Gap of a frustration-free condensate with 3 modes

N bosons with annihilators a, b, c have the Hamiltonian H/N, where H = B₁†B₁ + B₂†B₂ + 2B₃†B₃ and
B₁ = 2ab − ac
B₂ = 4ab − c²
B₃ = ac − 2b²
Bound the least nonzero level Δ as N → ∞.

All bounds are rounded outwards (lower ones down, upper ones up). The percentage width comes from the printed bounds.

H is a sum of positive terms hᵢⱼ, one for each pair of particles. On monomials in the creation operators it acts by differentiation, and is an integer matrix. Two particles: H = [[20,−2,0,−8], [−2,3,−8,0], [0,−4,16,0], [−4,0,0,2]] on ab,ac,b²,c²; and H = 0 on any other pair. So a pair term has norm at most 21.905.

Upper bounds. A condensate φ on which every B vanishes has zero energy. Move one boson to an eigenvector of the weighted sum of ∇B∇Bᵀ/|φ|². That state is an eigenstate of H/N up to an error of order 1/√N, so each nonzero eigenvalue x is at least Δ. For example, by amplitudes a:b:c,
1:0:0 has [[0,0,0], [0,20,−2], [0,−2,3]], x(x² − 23x + 56) = 0, so Δ ≤ (23 − √305)/2 ≤ 2.768.
1:1:2 has [[24,0,−12], [0,52,−26], [−12,−26,19]]/6, x(6x² − 95x + 312) = 0, so Δ ≤ (95 − √1537)/12 ≤ 4.650.

Lower bounds. H² sums products of pair terms that coincide (≥ 0), share one particle (T) or are disjoint (R ≥ 0). If T + tR ≥ κH for n particles and some fixed t, averaging over the n-subsets of N particles gives T + tR(n − 3)/(N − 3) ≥ κH(N − 2)/(n − 2). For large N the left side is at most H², so Δ ≥ κ/(n − 2). For n = 3, κ is the least generalized eigenvalue away from the zero mode. On the class of connected states on which H acts:
a²b,a²c,ab²,abc,ac²,b³,b²c,bc²,c³: H = [[40,−4,0,0,−8,0,0,0,0], [−4,6,−8,0,0,0,0,0,0], [0,−8,56,−2,0,0,0,−8,0], [0,0,−4,23,−4,−24,0,0,−24], [−8,0,0,−2,8,0,−8,0,0], [0,0,0,−4,0,48,0,0,0], [0,0,0,0,−8,0,16,0,0], [0,0,−8,0,0,0,0,2,0], [0,0,0,−4,0,0,0,0,6]], T = [[808,−92,16,16,−208,0,64,0,0], [−92,26,−344,16,16,0,0,64,0], [16,−344,2112,−112,8,0,0,−288,48], [32,32,−224,256,−32,−1248,16,16,−168], [−208,16,8,−16,74,48,−40,0,0], [0,0,0,−208,16,1536,0,0,96], [64,0,0,8,−40,0,32,0,0], [0,64,−288,8,0,0,0,32,0], [0,0,16,−28,0,96,0,0,24]], κ = −11.63
That proves nothing.

Lower bounds on Δ as n grows. Knabe's version uses only the n-particle gap ε and the pair term's norm, and the other columns are κ/(n − 2):
n | largest matrix | gap ε of H ≥ | Knabe (ε − 21.905)/(n − 2) | t = 0 | t = 1 | t = 100 | seconds
3 | 9 | 0.7011 | none | fails (≈ −12) | fails (≈ −12) | fails (≈ −12) | 0.01
4 | 14 | 2.101 | none | fails (≈ −5.9) | fails (≈ −4.3) | fails (≈ −0.30) | 0.01
5 | 20 | 4.16 | none | fails (≈ −3.7) | fails (≈ −1.9) | 2.16 | 0.01
7 | 35 | 10.05 | none | fails (≈ −1.8) | 0.0800 | 2.690 | 0.02
10 | 65 | 22.86 | 0.119 | fails (≈ −0.65) | 1.15 | 2.733 | 0.03
15 | 135 | 37.62 | 1.20 | 0.169 | 1.78 | 2.747 | 0.09
25 | 350 | 65.34 | 1.88 | 0.774 | 2.21 | 2.757 | 0.7

So 2.757 ≤ Δ ≤ 2.768, a width of 0.40% of the upper bound. A worst state (uncertified) at n = 25, t = 100 has mean composition 96:<1:4%, against 100:0:0% for the best condensate above.